Sturmian bounds for H₁₀⁹⁺ as an eclipsed square dumbbell

Nucleus 1 (charge 1) is at (0,0,0.6); nucleus 2 (charge 1) is at (0,0,−0.6); nuclei 3–6 (charge 1) are at height z = 1.2, 0.84 from the z axis, at azimuths 0°, 90°, 180° and 270°; nuclei 7–10 (charge 1) are at height z = −1.2, 0.84 from the z axis, at azimuths 0°, 90°, 180° and 270°. They are held fixed. An electron in ℝ³, at distances r₁, …, r₁₀ from them, has H = −½Δ − 1/r₁ − … − 1/r₁₀ in atomic units. We enclose its ground energy E.

Bounds are rounded outwards (lower ones down, upper ones up), and the ratios Mv/v up for E's lower bound and down for its upper one. Gaps and percentages of −E come from the printed bounds.

The point group D₄h makes the sites within {1,2} and {3–10} equivalent. The table gives the distances Rᵢⱼ, the potential of the other charges Zⱼ, and ⟨H⟩ (rounded up) in each nucleus's own 1s orbital. Distances, overlaps and matrices are shown rounded, but used unrounded.
site | to 1,2 | to 3–10 | Σ Zⱼ/Rᵢⱼ | 1s energy
1 | 1.2 | 1.03 (×4), 1.99 (×4) | 6.72 | −5.94
3 | 1.03, 1.99 | 1.19 (×2), 1.68, 2.4, 2.68 (×2), 2.93 | 5.26 | −5.05
Site 1 gives E ≤ −5.94, and merging all 10 units of charge gives E ≥ −50.

In the inner product of −½Δ + k²/2, k/rᵢ = Σₙ Pᵢₙ/n, where Pᵢₙ projects on the n² Sturmians of shell n about site i (hydrogen orbitals, all with exponent k). So H ≥ −k²/2 exactly when K = Σ ZᵢPᵢₙ/n is at most k (Birman–Schwinger). Past shell N, replacing 1/n by 1/(N+1) raises K and gives a lower bound on E, while replacing it by 0 gives an upper bound. As Σₙ Pᵢₙ = 1, either leaves a finite matrix.

For N = 1, K ≤ 5 + ½Σ ZᵢPᵢ₁, and that sum's nonzero eigenvalues are those of Mᵢⱼ = S(Rᵢⱼ)Zⱼ, with the overlap S(R) = (1+kR)e^(−kR). For a positive v, the top one lies between the least and greatest (Mv)ᵢ/vᵢ (Collatz–Wielandt). At k = 5.6, S(1.03) = 0.021, S(1.19) = 0.0099, S(1.2) = 0.0093, S(1.68) = 0.00085 and the rest are under 0.0005. Here are M, with its columns summed over equivalent sites, and a v:
M | 1,2 | 3–10 | v | Mv/v
1 | 1.009 | 0.084 | 1 | 1.094
3 | 0.021 | 1.021 | 1 | 1.042
So K ≤ 5 + 1.094/2 ≤ 5.6, and E ≥ −15.68.
For the upper bound, K ≥ Σ ZᵢPᵢ₁. At k = 2.25, S(1.03) = 0.326, S(1.19) = 0.254, S(1.2) = 0.249, S(1.68) = 0.109, S(1.99) = 0.063, S(2.4) = 0.029, S(2.68) = 0.017 and S(2.93) = 0.010. Here are M, with its columns summed over equivalent sites, and a v:
M | 1,2 | 3–10 | v | Mv/v
1 | 1.249 | 1.553 | 3 | 2.284
3 | 0.388 | 1.690 | 2 | 2.272
So K reaches 2.272 ≥ 2.25, and E ≤ −2.53125.

More shells, with k tuned, give these bounds in interval arithmetic. Only functions invariant under D₄h are needed, as the ground state is positive.
N | functions | tail 10/(N+1) | lower | upper | gap/(−E) | time
1 | 2 | 5 | −15.3 | −2.5 | 184% | 10 ms
2 | 7 | 10/3 | −8.98 | −4.14 | 70% | 10 ms
3 | 16 | 5/2 | −7.54 | −5.39 | 31% | 10 ms
4 | 30 | 2 | −7.14 | −6.26 | 13% | 10 ms
6 | 80 | 10/7 | −6.98 | −6.86 | 1.7% | 20 ms
8 | 166 | 10/9 | −6.968 | −6.944 | 0.34% | 40 ms
12 | 488 | 10/13 | −6.9626 | −6.9562 | 0.092% | 0.2 s
16 | 1076 | 10/17 | −6.9613 | −6.9582 | 0.045% | 1.3 s
19 | 1740 | 1/2 | −6.9608 | −6.9589 | 0.027% | 3.7 s
From N = 12 to 19 the gap falls like N^−2.6. The upper bound passes site 1's −5.94 by N = 4. An uncertified Ritz calculation in 466 Gaussians gives −6.9601.

A cut only misprices the weight beyond it. Here, uncertified, are the N = 19 trial state's weights ⟨Pᵢₙ⟩ in percent, the Gaussians' ⟨1/rᵢ⟩ = −∂E/∂Zᵢ, and the same derivative of the N = 2 lower bound.
site | n=1 | 2 | 3 | 4 | 5 | n>5 | ⟨1/rᵢ⟩ | at N=2
1 | 28.6 | 31.6 | 19.9 | 14.0 | 4.6 | 1.3 | 1.23 | 1.79
3 | 4.8 | 16.1 | 27.3 | 23.0 | 14.2 | 14.6 | 0.724 | 1.37
So ⟨−½Δ⟩ ≈ −6.960 + 2×1.23 + 8×0.724 ≈ 1.3. Cutting only some sites from 12 shells to 2 drops the lower bound from −6.963 to −8.600 for {3–10} (24% of −E) and −7.065 for {1,2} (1.5%).

Changing the charge of {1,2}, at N = 12:
charge | E
0.25 | [−5.2939, −5.2884]
0.5 | [−5.8117, −5.8066]
0.75 | [−6.3670, −6.3618]
1 | [−6.9626, −6.9562]
1.25 | [−7.6003, −7.5913]
1.5 | [−8.282, −8.267]
E is concave in it, with slope −2⟨1/r₁⟩. So the chords from 1 to 0.75 and 1.25 prove 1.1 ≤ ⟨1/r₁⟩ ≤ 1.29.